16 particles with the inverse-cube repulsion 1/r³ in a periodic 2D cell

16 identical classical particles lie in a periodic cell of area 16, which is a 1 : √2 rectangle. They and their images interact by v(r) = 1/r³. Enclose e₀, the least value of the energy per particle e.

Bounds, including those on the frustration, are rounded outwards (lower ones down, upper ones up). Gaps come from the printed bounds.

The edges are 3.364, 4.757, and the wave exp(2πik·x) with indices (n₁ n₂) has k² = q/22.627, where q = 2n₁² + n₂². Take Ewald's split v = s + w with s = ∫ exp(−τr²) τ^(1/2) dτ/Γ(3/2) over τ > π, and let a hat denote the Fourier transform. Then e = b + ½ Σ s(r) + ½ Σ m ŵ(k). The first sum is over a particle's partners and images, averaged over particles, and the second over k ≠ 0, with m = |Σ exp(2πik·x)|²/256. The constant is b = [ŵ(0) − w(0)]/2 = 4.1888. Both sums are nonnegative, so e₀ ≥ 4.188.

A Bravais lattice fits if its reciprocal basis has integer indices with determinant ±16. The best found are:
basis | q | first three r (partners) | ½ Σ s | ½ Σ m ŵ | e, at most
(2 4) (2 −4) | 24, 24 | 1.03 (4), 1.189 (2), 1.682 (2) | 0.171 | 0.111 | 4.471
(3 2) (2 −4) | 22, 24 | 0.986 (2), 1.03 (2), 1.296 (2) | 0.1945 | 0.1231 | 4.507
(3 −1) (1 5) | 19, 27 | 0.916 (2), 1.092 (2), 1.394 (2) | 0.246 | 0.149 | 4.584
(1 4) (4 0) | 18, 32 | 0.892 (2), 1.189 (2), 1.226 (2) | 0.274 | 0.161 | 4.624
None of 304 numerical descents beats the first.

Following Delsarte and Yudin, move a function g(x) = Σ g_k cos(2πk·x)/16 from the first sum to the second. Both stay nonnegative if g lies below s summed over images and g_k ≥ −ŵ(k), and the bound rises by [g₀ − g(0)]/2. Linear programs find g, and Taylor bounds on boxes prove the inequality. Gaps are relative to the 0.282 between b and the upper bound. Unused waves have g_k = 0, so their ½ Σ m ŵ is dropped, which is listed for the best trial on the same scale. The relaxed (dual) optimum can give an unused wave an impossible m ≤ −0.002, and the first with k² < 5.5 is named.
q up to | waves | lower bound | gap | dropped | violated | seconds
6 | 14 | 4.227 | 87% | 39% | m(2 0) = −0.35 | 0.1
12 | 30 | 4.331 | 50% | 39% | m(2 3) = −0.28 | 0.1
25 | 56 | 4.385 | 30% | 4.6% | m(2 5) = −0.060 | 0.2
50 | 108 | 4.454 | 6.0% | under 0.1% | m(1 7) = −0.15 | 0.1
76 | 172 | 4.460 | 3.9% | under 0.1% | m(0 9) = −0.012 | 0.4
114 | 258 | 4.460 | 3.9% | under 0.1% | m(3 10) = −0.22 | 0.9
So 4.460 ≤ e₀ ≤ 4.471.

Some waves of the best certificate, with m averaged over those related by symmetry (uncertified; 0 means zero within the solvers' tolerance):
indices | number | q | k | ŵ | ŵ + g_k | m, relaxed | m, trial
(0 1) | 2 | 1 | 0.210 | 5.97 | 6.77 | 0 | 0
(1 0) | 2 | 2 | 0.297 | 4.17 | 4.82 | 0 | 0
(1 1) | 4 | 3 | 0.364 | 3.09 | 3.61 | 0 | 0
(2 2) | 4 | 12 | 0.728 | 0.422 | 0.385 | 0 | 0
(0 4) | 2 | 16 | 0.841 | 0.199 | 0.159 | 0 | 0
(2 3) | 4 | 17 | 0.867 | 0.166 | 0.0889 | 0 | 0
(1 4) | 4 | 18 | 0.892 | 0.139 | 0.0727 | 0 | 0
(3 0) | 2 | 18 | 0.892 | 0.139 | 0.0317 | 0 | 0
(3 1) | 4 | 19 | 0.916 | 0.116 | 0.018 | 0 | 0
(3 2) | 4 | 22 | 0.986 | 0.0689 | 0 | 0.22 | 0
(2 4) | 4 | 24 | 1.030 | 0.0489 | 0 | 0.14 | 1
(0 5) | 2 | 25 | 1.051 | 0.0413 | 0 | 0.45 | 0
(1 5) | 4 | 27 | 1.092 | 0.0295 | 0 | 0.14 | 0
(3 3) | 4 | 27 | 1.092 | 0.0295 | 0 | 0.54 | 0
(4 0) | 2 | 32 | 1.189 | 0.0129 | 0 | 0.16 | 1
(2 5) | 4 | 33 | 1.208 | 0.0109 | 0.0064 | 0 | 0
(4 1) | 4 | 33 | 1.208 | 0.0109 | 0 | 0.095 | 0
(3 4) | 4 | 34 | 1.226 | 0.00929 | 0.0092 | 0 | 0
(0 6) | 2 | 36 | 1.261 | 0.00672 | 0 | 0.23 | 0
(4 2) | 4 | 36 | 1.261 | 0.00672 | 0.00089 | 0 | 0
(0 8) | 2 | 64 | 1.682 | 8.47×10⁻⁵ | 0.0019 | 0 | 1
Over all waves, and from unrounded values, the trial's ½ Σ (ŵ + g_k) m is 27% of the gap, with 18% from (0 8), and its pairs' s − g is the rest.

The infinite triangular crystal has e = 4.4464. This cell provably frustrates it, by between 0.013 and 0.025 per particle.